Three lower bounds compared for a cosine potential between two walls

(a) A particle on 0 < θ < π, with ψ = 0 at both ends, has H = −d²/dθ² + V with V = (1/4) cos θ − (1/4) cos 2θ (ħ²/2m = 1). E₀ is its lowest energy. Bound E₀ by a solvable potential, by a factorization and by Temple's inequality.
(b) As in (a), with V = (1/4) cos θ − (1/2) cos 2θ.

Bounds are rounded outwards (lower ones down, upper ones up), and energy variances are rounded up. Gaps, percentages and ratios of misses come from the rounded numbers as printed.

(a) Writing ψ = f(θ) sin θ turns H into −∇² + V on f, where ∇²f = f″ + 2f′ cot θ, with weight sin²θ, and V gains the constant 1. With c = cos θ ∈ [−1, 1] and the constant 1 included, V = −c²/2 + c/4 + 5/4.

Without V, level n is n(n + 2). Since
  V − 1/2 = −c²/2 + c/4 + 3/4 = (c + 1)(3/4 − c/2) ≥ 0
min–max gives E₀ ≥ 1/2.

For real W(θ), integrating ‖f′ + Wf‖² by parts gives H = A†A + U, with A = d/dθ + W and U = V + div W − W², where div W = W′ + 2W cot θ. As A†A ≥ 0, E₀ ≥ inf U, and a number lies under U if the difference can be written with no negative term. With W = ac sin θ, U = a²c⁴ + (−a² + 4a − 1/2)c² + c/4 + 5/4 − a, and inf U is largest near a = 0.189. For W = (c/6) sin θ,
  div W = 2c²/3 − 1/6 and W² = c²/36 − c⁴/36
  U = c⁴/36 + 5c²/36 + c/4 + 13/12
  U − 49/50 = c⁴/36 + 5c²/36 + c/4 + 31/300 = (1/36)(c² − 1/2)² + (1/6)(c + 3/4)² + 19/7200 ≥ 0
so E₀ ≥ 49/50 = 0.98.

Let E₁ be the next level. Without V, level n is n(n + 2). Since
  V − 1/2 = −c²/2 + c/4 + 3/4 = (c + 1)(3/4 − c/2) ≥ 0
min–max gives E₁ ≥ 3 + 1/2 = 7/2. If E₁ ≥ ρ, then (H − E₀)(H − ρ) ≥ 0, so a state of mean energy η < ρ and variance σ² gives Temple's bounds η − σ²/(ρ − η) ≤ E₀ ≤ η.

For f = 1 − c/8, (H − 1)f = c³/16 − 17c²/32 − 5c/32 + 1/4. Averaging over the normalized measure, ⟨cⁿ⁺²⟩/⟨cⁿ⟩ = (n + 1)/(n + 4) and odd moments vanish, so ⟨c²⟩ = 1/4, ⟨c⁴⟩ = 1/8 and ⟨c⁶⟩ = 5/64. Then
  ‖f‖² = ⟨c²/64 − c/4 + 1⟩ = 1/256 + 1 = 257/256
  (f, (H − 1)f) = ⟨−c⁴/128 + 33c³/256 − 131c²/256 − 3c/16 + 1/4⟩ = −1/1024 − 131/1024 + 1/4 = 31/256
  ‖(H − 1)f‖² = ⟨c⁶/256 − 17c⁵/256 + 269c⁴/1024 + 101c³/512 − 247c²/1024 − 5c/64 + 1/16⟩ = 5/16384 + 269/8192 − 247/4096 + 1/16 = 579/16384
so η = 1 + (31/256)/(257/256) = 288/257 and σ² = (579/16384)/(257/256) − (31/257)² < 0.0207. Thus E₀ ≥ 288/257 − 0.0207/(7/2 − 288/257) > 1.1119.

So 1.1119 ≤ E₀ ≤ 1.1207, a gap of 0.54% of the zero-point energy (1.62). Numerically (uncertified) E₀ ≈ 1.11742. On the same scale the lower bounds 0.5000, 0.9800 and 1.1119 miss it by 38%, 8.5% and 0.34%, and the upper by 0.20%. Here Temple's inequality comes 0.13742/0.00552 ≈ 25 times closer than the factorization.

(b) With c = cos θ ∈ [−1, 1] and the constant 1 included, V = −c² + c/4 + 3/2.

Without V, level n is n(n + 2). Since
  V − 1/4 = −c² + c/4 + 5/4 = (c + 1)(5/4 − c) ≥ 0
min–max gives E₀ ≥ 1/4.

With W = ac sin θ, U = a²c⁴ + (−a² + 4a − 1)c² + c/4 + 3/2 − a, and inf U is largest near a = 0.320. For W = (c/3) sin θ,
  div W = 4c²/3 − 1/3 and W² = c²/9 − c⁴/9
  U = c⁴/9 + 2c²/9 + c/4 + 7/6
  U − 79/72 = c⁴/9 + 2c²/9 + c/4 + 5/72 = (c + 1/2)²[(1/9)(c − 1/2)² + 1/4] + c²/36 ≥ 0
so E₀ ≥ 79/72 > 1.097222.

Without V, level n is n(n + 2). Since
  V − 1/4 = −c² + c/4 + 5/4 = (c + 1)(5/4 − c) ≥ 0
min–max gives E₁ ≥ 3 + 1/4.

For f = 1 − c/10 + 2c²/15, (H − 1)f = −2c⁴/15 + 2c³/15 + 13c²/120 − c/10 + 7/30. Averaging over the normalized measure, ⟨cⁿ⁺²⟩/⟨cⁿ⟩ = (n + 1)/(n + 4) and odd moments vanish, so ⟨c²⟩ = 1/4, ⟨c⁴⟩ = 1/8, ⟨c⁶⟩ = 5/64 and ⟨c⁸⟩ = 7/128. Then
  ‖f‖² = ⟨4c⁴/225 − 2c³/75 + 83c²/300 − c/5 + 1⟩ = 1/450 + 83/1200 + 1 = 3857/3600
  (f, (H − 1)f) = ⟨−4c⁶/225 + 7c⁵/225 − 119c⁴/900 + 131c³/1200 + 269c²/1800 − 37c/300 + 7/30⟩ = −1/720 − 119/7200 + 269/7200 + 7/30 = 91/360
  ‖(H − 1)f‖² = ⟨4c⁸/225 − 8c⁷/225 − c⁶/90 + c⁵/18 − 1111c⁴/14400 + 73c³/1800 + 109c²/1800 − 7c/150 + 49/900⟩ = 7/7200 − 1/1152 − 1111/115200 + 109/7200 + 49/900 = 6917/115200
so η = 1 + (91/360)/(3857/3600) = 681/551 and σ² = (6917/115200)/(3857/3600) − (130/551)² < 0.000378. Thus E₀ ≥ 681/551 − 0.000378/(13/4 − 681/551) > 1.235746.

So 1.235746 ≤ E₀ ≤ 1.235935, a gap of 0.0095% of the zero-point energy (1.99). Numerically (uncertified) E₀ ≈ 1.2359031. On the same scale the lower bounds 0.250000, 1.097222 and 1.235746 miss it by 50%, 7.0% and 0.0079%, and the upper by 0.0016%. Here Temple's inequality comes 0.1386811/0.0001571 ≈ 883 times closer than the factorization.